Sharing out the kinetic energy in H₇⁶⁺ as a piece of the face-centred cubic lattice

Nuclei 1–7, each of charge 1, are fixed at (0,1,1), (1,1,0), (1,1,2), (2,1,1), (3,0,1), (3,2,1) and (4,1,1), in units of 1.2/√2. An electron in ℝ³, at distances r₁, …, r₇ from them, has H = −½Δ − 1/r₁ − … − 1/r₇ in atomic units. How well do fragments of fewer than 7 nuclei bound its ground energy E from below?

Bounds are rounded outwards (lower ones down, upper ones up). Gaps, and the percentages of them closed, come from the printed bounds.

The point group D₂d makes the sites within {1,7} and {2,3,5,6} equivalent. The distances are
site | to 1 | to 2 | to 3 | to 4 | to 5 | to 6 | to 7
1 | 0 | 1.2 | 1.2 | 1.70 | 2.68 | 2.68 | 3.39
2 | 1.2 | 0 | 1.70 | 1.2 | 2.08 | 2.08 | 2.68
4 | 1.70 | 1.2 | 1.2 | 0 | 1.2 | 1.2 | 1.70

If H is an average of Hamiltonians with charges on fewer sites, E is at least the average of their ground energies, since H's ground state is a trial state for each of these fragments. If each fragment's weight is shared among its images under D₂d, it's enough to match the total charges 2 on {1,7}, 4 on {2,3,5,6} and 1 on {4}. Single atoms do best with charge 7 each and the weights 2/7, 4/7 and 1/7, which gives E ≥ −24.5. For more sites, a search with linear programs picks weights, and charges in steps of 0.5. Beyond pairs it skips some sets of sites, favouring the most spread out. Pairs are certified in spheroidal coordinates, larger fragments by Birman–Schwinger.

With nearest-neighbour pairs:
−½Δ − 3/r₁ − 4/r₂ (sites 1.2 apart) ≥ −10.58, weight 2/3
−½Δ − 4/r₂ − 3/r₄ (sites 1.2 apart) ≥ −10.58, weight 1/3
The charges add up: (2/3)(3) = 2 on {1,7}; (2/3)(4) + (1/3)(4) = 4 on {2,3,5,6}; (1/3)(3) = 1 on {4}. So E ≥ −(2/3)(10.58) − (1/3)(10.58) ≥ −10.58.

With all pairs:
−½Δ − 3.5/r₁ − 3.5/r₄ (sites 1.70 apart) ≥ −8.35, weight 2/7
−½Δ − 3.5/r₁ − 3.5/r₅ (sites 2.68 apart) ≥ −7.45, weight 2/7
−½Δ − 3.5/r₂ − 3.5/r₅ (sites 2.08 apart) ≥ −7.87, weight 3/7
The charges add up: (2/7)(3.5) + (2/7)(3.5) = 2 on {1,7}; (2/7)(3.5) + (3/7)(7) = 4 on {2,3,5,6}; (2/7)(3.5) = 1 on {4}. So E ≥ −(2/7)(8.35) − (2/7)(7.45) − (3/7)(7.87) ≥ −7.89.

With triples:
−½Δ − 2/r₁ − 2/r₄ − 2/r₇ (sites 1.70, 3.39, 1.70 apart) ≥ −4.46, weight 1/3
−½Δ − 2.5/r₁ − 2.5/r₄ − 2.5/r₇ ≥ −6.16, weight 2/15
−½Δ − 2.5/r₂ − 2.5/r₃ − 2.5/r₅ (sites 1.70, 2.08, 2.08 apart) ≥ −6.16, weight 8/15
The charges add up: (1/3)(4) + (2/15)(5) = 2 on {1,7}; (8/15)(7.5) = 4 on {2,3,5,6}; (1/3)(2) + (2/15)(2.5) = 1 on {4}. So E ≥ −(1/3)(4.46) − (2/15)(6.16) − (8/15)(6.16) ≥ −5.60.

With quadruples:
−½Δ − 1.5/r₁ − 1/r₂ − 1.5/r₄ − 2/r₇ (sites 1.2, 1.70, 3.39, 1.2, 2.68, 1.70 apart) ≥ −4.17, weight 2/5
−½Δ − 2/r₁ − 1.5/r₄ − 1.5/r₅ − 1.5/r₆ (sites 1.70, 2.68, 2.68, 1.2, 1.2, 1.70 apart) ≥ −4.86, weight 2/15
−½Δ − 2.5/r₁ − 1.5/r₄ − 2/r₅ − 2/r₆ ≥ −6.17, weight 2/15
−½Δ − 2/r₂ − 2/r₃ − 2/r₅ − 2/r₆ (sites 1.70, 2.08, 2.08, 2.08, 2.08, 1.70 apart) ≥ −5.75, weight 1/3
The charges add up: (2/5)(3.5) + (2/15)(2) + (2/15)(2.5) = 2 on {1,7}; (2/5)(1) + (2/15)(3) + (2/15)(4) + (1/3)(8) = 4 on {2,3,5,6}; (2/5)(1.5) + (2/15)(1.5) + (2/15)(1.5) = 1 on {4}. So E ≥ −(2/5)(4.17) − (2/15)(4.86) − (2/15)(6.17) − (1/3)(5.75) ≥ −5.06.

All 7 nuclei together, with 15 Sturmian shells each, give −4.7970 ≤ E ≤ −4.7946 in 1.8 s. Gaps are measured from −4.7946.
fragments | site sets tried | lower | gap/(−E) | previous gap closed | added time
atoms | 3 | −24.5 | 411% | – | –
nearest-neighbour pairs | 2 | −10.58 | 121% | 71% | 0.1 s
all pairs | 7 | −7.89 | 65% | 46% | 0.2 s
triples | 7 | −5.60 | 17% | 74% | 6.5 s
quadruples | 7 | −5.06 | 5.5% | 67% | 24 s

By weight, the chosen pairs are 2.14 apart, against 1.85 over all 21 pairs. Searching again without one pair and its equivalents takes −7.89 to −8.11 for {1,4}, −8.10 for {2,5} and −7.91 for {1,5}. The pair bound lets each fragment choose its own state, with these uncertified moments:
state | ⟨−½Δ⟩ | ⟨1/r⟩ at 1,7 | ⟨1/r⟩ at 2,3,5,6 | ⟨1/r⟩ at 4
{1,4}, charges 3.5, 3.5 | 5.61 | 1.99 | – | 1.99
{1,5}, charges 3.5, 3.5 | 6.06 | 1.93 | 1.93 | –
{2,5}, charges 3.5, 3.5 | 5.87 | – | 1.96 | –
all 7 | 1.1 | 0.635 | 0.821 | 1.37
On average they pay 5.85 of kinetic energy for 13.7 of attraction, where the real state pays 1.1 for 5.9.

The nuclei repel by at least 12.73, so the −10.58 from nearest-neighbour pairs, unlike the atoms' bound, puts this geometry above −0.5, the energy of hydrogen and 6 distant bare nuclei.